Magnetization steps of spins 3/2 on an offset stack of two triangles

All 6 sites have spin s = 3/2. H = Σ J Sᵢ·Sⱼ over 9 bonds:
J = 1 on 1–2, 1–3, 2–3, 2–4, 3–4, 3–5, 4–5, 4–6, 5–6
Bound the lowest energy E(S) of each total spin. With M the total Sᶻ, which M are provably the ground state's in H − hM?

Bounds on E(S) are rounded outwards (lower ones down, upper ones up), and the largest ε is rounded up. Gaps, steps and percentages come from the printed numbers.

The polarized state has E(9) = 9×2.25 = 20.25. A magnon Σ uᵢS⁻ᵢ lowers this by ε if εuᵢ = Σⱼ J sⱼ(uᵢ − uⱼ). Here Σⱼ J sⱼ is 3 on {1,6}, 4.5 on {2,5} and 6 on {3,4}, which leads to ε(ε − 9/2)(ε − 15/2)(ε³ − 15ε² + (261/4)ε − 297/4) = 0. The largest ε is the top root of ε³ − 15ε² + (261/4)ε − 297/4, just under 8.0144. With each spin split into 2s spins 1/2, magnons are bosons whose hard cores and SᶻSᶻ repulsion (J > 0) only raise the energy, so E(9 − k) ≥ 20.25 − 8.0144k, and ε is the saturation field.

For S = 6, split H − 6.1M into solvable pieces, whose minima add up to a lower bound. S(A) sums the spins on the sites A, and a ⊗ b → c gives the sizes of two spins and of their sum. M′ is a piece's own M:
  0.5 S₁·S₂ − 1.5M′ is least at 3/2 ⊗ 3/2 → 2: 0.5×(−0.75) − 1.5×2 = −3.375; likewise S₅·S₆
  0.1 S₁·S₃ − 0.25M′ is least at 3/2 ⊗ 3/2 → 2: 0.1×(−0.75) − 0.25×2 = −0.575; likewise S₄·S₆
  0.1 S₂·S₄ − 0.2M′ is least at 3/2 ⊗ 3/2 → 1: 0.1×(−2.75) − 0.2×1 = −0.475; likewise S₃·S₅
  0.4 S₃·S(1,5) − 1.4M′ is least at 3/2 ⊗ 3 → 5/2: 0.4×(−3.5) − 1.4×(5/2) = −4.9; likewise S₄·S(2,6)
  0.25 S(1,2,3)² − 1.75M′ is least at spin 5/2: 0.25×8.75 − 1.75×(5/2) = −2.1875; likewise S(4,5,6)²
  0.25 S(2,3,4)² − 1.25M′ is least at spin 3/2: 0.25×3.75 − 1.25×(3/2) = −0.9375; likewise S(3,4,5)²
Bonds in several pieces get their full J: 2×0.5 = 1 on 1–2, 2–3, 3–4; 0.5 + 0.4 + 0.1 = 1 on 1–3, 2–4 (and bonds equivalent by symmetry). The pieces' fields total 1.75 + 1.5 + 1.4 + 0.25 = 4.9 on 1, 6; 1.75 + 1.5 + 1.4 + 1.25 + 0.2 = 6.1 on 2, 5; 1.75 + 1.4 + 2×1.25 + 0.25 + 0.2 = 6.1 on 3, 4. The field missing on single spins costs at most 2×1.2×(3/2) = 3.6. Subtract the squares' s(s+1) terms, 11.25. The sum is −2×3.375 − 2×0.575 − 2×0.475 − 2×4.9 − 2×2.1875 − 2×0.9375 − 3.6 − 11.25 = −39.75, so at M = S, E(S) ≥ −39.75 + 6.1S.

A moment bound minimizes ⟨H⟩ requiring only ⟨O†O⟩ ≥ 0 for spin polynomials O of a given degree (at degree 3, scalars and vectors on connected sites), and that S² acts as S(S+1) in the moments used. From degree 2 it also uses two facts about a sector's lowest state: ⟨[H, Sᵢ·Sⱼ×Sₖ]⟩ = 0, and ⟨[O, [H, O]]⟩ ≥ 0 for O = Σ c Sᵢ·Sⱼ. At S = 6 the sizes are 9 (<0.1 s), 75 (<0.1 s) and 309 (0.2 s) moments. Certified bounds on E(S), with the pieces retuned for each S:
S | multiplets | magnons ≥ | pieces ≥ | degree 1 ≥ | degree 2 ≥ | degree 3 ≥ | trial ≤
8 | 5 | 12.235 | 11.250 | 6.500 | 12.206 | 12.235 | 12.236
7 | 15 | 4.221 | 3.250 | −0.013 | 5.208 | 5.276 | 5.277
6 | 35 | −3.794 | −3.125 | −5.460 | −0.733 | −0.616 | −0.613
5 | 64 | −11.808 | −9.250 | −9.870 | −5.571 | −5.428 | −5.424
4 | 96 | −19.822 | −13.313 | −13.320 | −9.334 | −9.174 | −9.164
3 | 120 | −27.837 | −16.625 | −15.920 | −12.122 | −11.934 | −11.913
2 | 120 | −35.851 | −18.250 | −17.755 | −14.068 | −13.896 | −13.871
1 | 90 | −43.866 | −19.250 | −18.857 | −15.309 | −15.181 | −15.164
0 | 34 | −51.880 | −19.250 | −19.102 | −15.861 | −15.814 | −15.812

Relative to the spectrum's width, about 20.25 + 15.812 = 36.062, the worst gaps to the trial energies are 100% for magnons (at S = 0), 13% for pieces (at S = 3), 16% for degree 1 (at S = 8), 0.58% for degree 2 (at S = 3) and 0.069% for degree 3 (at S = 2).

M = S is lowest wherever its trial energy − hS is below the lower bound − hS′ of every other spin S′. That proves these steps below saturation:
  M = 0 between h = 0 and −15.181 + 15.812 = 0.631
  M = 1 between h = −15.164 + 15.814 = 0.65 and −13.896 + 15.164 = 1.268
  M = 2 between h = −13.871 + 15.181 = 1.31 and −11.934 + 13.871 = 1.937
  M = 3 between h = −11.913 + 13.896 = 1.983 and −9.174 + 11.913 = 2.739
  M = 4 between h = −9.164 + 11.934 = 2.77 and −5.428 + 9.164 = 3.736
  M = 5 between h = −5.424 + 9.174 = 3.75 and −0.616 + 5.424 = 4.808
  M = 6 between h = −0.613 + 5.428 = 4.815 and 5.276 + 0.613 = 5.889
  M = 7 between h = 5.277 + 0.616 = 5.893 and 12.235 − 5.277 = 6.958
  M = 8 between h = 12.236 − 5.276 = 6.96 and 20.25 − 12.236 = 8.014
The widest of these, at 2/3 of the full M, spans 13% of the saturation field.